Order of two Bloch levels at Γ in an orthorhombic lattice with space group Pmc2₁

A particle in the infinite continuum has H = −∇² + V, with

V = 0.1 C₁ + 0.1 C₂ − 0.1 C₃ + 0.2 C₄
C₁ = cos x
C₂ = cos y
C₃ = sin y cos z
C₄ = cos x sin y sin z

The coordinates are the phases bᵢ·r of the cell's reciprocal basis, so ∇² = ∂x² + 1.5∂y² + 0.5∂z², with energies in units of ħ²b₁²/2m. Reciprocal vectors G = (h, j, l) have integer entries, and |G|² = h² + 1.5j² + 0.5l².

At Bloch vector k = (0, 0, 0), sector A is even under (x, y, z) → (−x, y, z) and (x, −y, z + π). Sector B is even under (x, −y, z + π), and odd under (−x, y, z). Bound their lowest levels, E_A and E_B, and Δ = E_B − E_A.

Bounds and percentage ranges are rounded outwards (lower limits down, upper ones up). Percentages and bounds on Δ come from the printed numbers.

Term by term V ≥ −(0.1×1 + 0.1×1 + 0.1×1 + 0.2×1) = −0.5, and subdividing the cell proves V ≥ v = −0.345.

Sector A has symmetrized waves of kinetic energy 0, 1, 1.5, …, of which ten are needed.

function | kinetic energy t | mean square
f₁ = 1 | 0 | 1
f₂ = cos x | 1 | 1/2
f₃ = cos y | 1.5 | 1/2
f₄ = sin y sin z | 2 | 1/4
f₅ = sin y cos z | 2 | 1/4
f₆ = cos x cos y | 2.5 | 1/4
f₇ = cos x sin y sin z | 3 | 1/8
f₈ = cos x sin y cos z | 3 | 1/8
f₉ = cos 2x | 4 | 1/2
f₁₀ = cos 2x sin y sin z | 6 | 1/8

C₁f₁ = f₂
C₂f₁ = f₃
C₃f₁ = f₅
C₄f₁ = f₇
Vf₁ = 0.1 f₂ + 0.1 f₃ − 0.1 f₅ + 0.2 f₇
C₁f₂ = (1/2) f₁ + (1/2) f₉
C₂f₂ = f₆
C₃f₂ = f₈
C₄f₂ = (1/2) f₄ + (1/2) f₁₀
Vf₂ = 0.05 f₁ + 0.1 f₄ + 0.1 f₆ − 0.1 f₈ + 0.05 f₉ + 0.1 f₁₀

So f₁ has energy θ = 0, and squared couplings (after normalization) w₂ = 0.1²/2 = 0.005, w₃ = 0.1²/2 = 0.005, w₅ = 0.1²/4 = 0.0025 and w₇ = 0.2²/8 = 0.005. Orthogonal to f₁ and f₂, H ≥ t + v ≥ 1.5 − 0.345 = 1.155. So E = −0.0127 is a lower bound if the Schur complement of H − E on f₁ and f₂ is nonnegative. Each other function lowers that by at most the product of its couplings over t + v − E, which leaves [[a, b], [b, c]], with
a = 0.0127 − 0.005/1.1677 − 0.0025/1.6677 − 0.005/2.6677 ≥ 0.00504
c = 0.50635 − 0.0025/1.6677 − 0.0025/2.1677 − 0.00125/2.6677 − 0.00125/3.6677 − 0.00125/5.6677 ≥ 0.50266
b = 0.05
As a > 0 and ac ≥ b², E_A ≥ −0.0127. From above, f₁ + u f₂ has energy (0.1 u + 0.5 u²)/(1 + 0.5 u²), and u = −0.1 gives E_A ≤ −0.0049.

Sector B starts at t = 1, 2.5, 3, …, of which nine are needed.

function | t | mean square
g₁ = sin x | 1 | 1/2
g₂ = sin x cos y | 2.5 | 1/4
g₃ = sin x sin y cos z | 3 | 1/8
g₄ = sin 2x | 4 | 1/2
g₅ = sin 2x cos y | 5.5 | 1/4
g₆ = sin 2x sin y sin z | 6 | 1/8
g₇ = sin x cos 2y | 7 | 1/4
g₈ = sin x sin 2y cos z | 7.5 | 1/8
g₉ = sin 2x sin 2y sin z | 10.5 | 1/8

C₁g₁ = (1/2) g₄
C₂g₁ = g₂
C₃g₁ = g₃
C₄g₁ = (1/2) g₆
Vg₁ = 0.1 g₂ − 0.1 g₃ + 0.05 g₄ + 0.1 g₆
C₁g₂ = (1/2) g₅
C₂g₂ = (1/2) g₁ + (1/2) g₇
C₃g₂ = (1/2) g₈
C₄g₂ = (1/4) g₉
Vg₂ = 0.05 g₁ + 0.05 g₅ + 0.05 g₇ − 0.05 g₈ + 0.05 g₉

Here θ = 1, and w₂ = 0.1²/2 = 0.005, w₃ = 0.1²/4 = 0.0025, w₄ = 0.05² = 0.0025 and w₆ = 0.1²/4 = 0.0025. Keeping g₁ and g₂, with E = 0.9936 below 3 − 0.345:
a = 0.0064 − 0.0025/1.6614 − 0.0025/2.6614 − 0.0025/4.6614 ≥ 0.00341
c = 0.7532 − 0.00125/4.1614 − 0.00125/5.6614 − 0.000625/6.1614 − 0.000625/9.1614 ≥ 0.7525
b = 0.05
As a > 0 and ac ≥ b², E_B ≥ 0.9936. From above, g₁ + u g₂ has energy (1 + 0.1 u + 1.25 u²)/(1 + 0.5 u²), and u = −0.067 gives E_B ≤ 0.9967.

So far 0.9985 ≤ Δ ≤ 1.0094, which already puts A lower. Now let P project on a sector's n functions of least kinetic energy, listed above or not. Ritz's upper bound ignores the rest. Schur's lower bound keeps the couplings to them, but lowers V to −0.345 among them. Aronszajn's lowers W = V + 0.345 ≥ 0 to WP(PWP)⁻¹PW, and also bounds the second level, which Temple's inequality needs.

sector | n | Ritz (upper) | Schur | Aronszajn | Temple | (upper − best lower)/splitting | time
A | 1 | 0.000 | −0.016 | −0.015 | −0.026 | 1.5% | 4 ms
A | 3 | −0.0082 | −0.0117 | −0.0117 | −0.0159 | 0.35% | 5 ms
A | 7 | −0.0095 | −0.0115 | −0.0115 | −0.0147 | 0.20% | 5 ms
A | 17 | −0.0112219 | −0.0112295 | −0.0112295 | −0.0112688 | 0.00076% | 5 ms
B | 1 | 1.0000 | 0.9927 | 0.9928 | 0.9893 | 0.72% | 4 ms
B | 6 | 0.9955 | 0.9939 | 0.9939 | 0.9921 | 0.16% | 3 ms
B | 14 | 0.9940974 | 0.9940947 | 0.9940947 | 0.9940846 | 0.00027% | 3 ms

Hence 1.0053166 ≤ Δ ≤ 1.0053269, and A is lower. Among all the levels at this k (uncertified), E_A is band 1.

First-order perturbation theory gives Δ = 1. Second order gives 0 − 0.005/1 − 0.005/1.5 − 0.0025/2 − 0.005/3 ≈ −0.01125000 for A, which is provably too low, by 0.0020% to 0.0028% of |Δ|. For B it gives 1 − 0.005/1.5 − 0.0025/2 − 0.0025/3 − 0.0025/5 ≈ 0.99408333, which is provably too low, by 0.0011% to 0.0014% of |Δ|.

Against E_A ≈ −0.011229 (from a more precise calculation), at n = 7 the Ritz value, −0.009521, is 0.001708 too high and the Schur bound, −0.011444, is 0.000215 too low. The omitted part of the state has mean kinetic energy 3.0 and mean potential −0.01 (uncertified), where the bound assumes −0.345. Giving every omitted function the least of their kinetic energies, 2.5, makes the Schur bound −0.011890, which multiplies its error by 3.1. Using the floor −0.5 instead makes the Schur bound −0.011563, which multiplies its error by 1.6.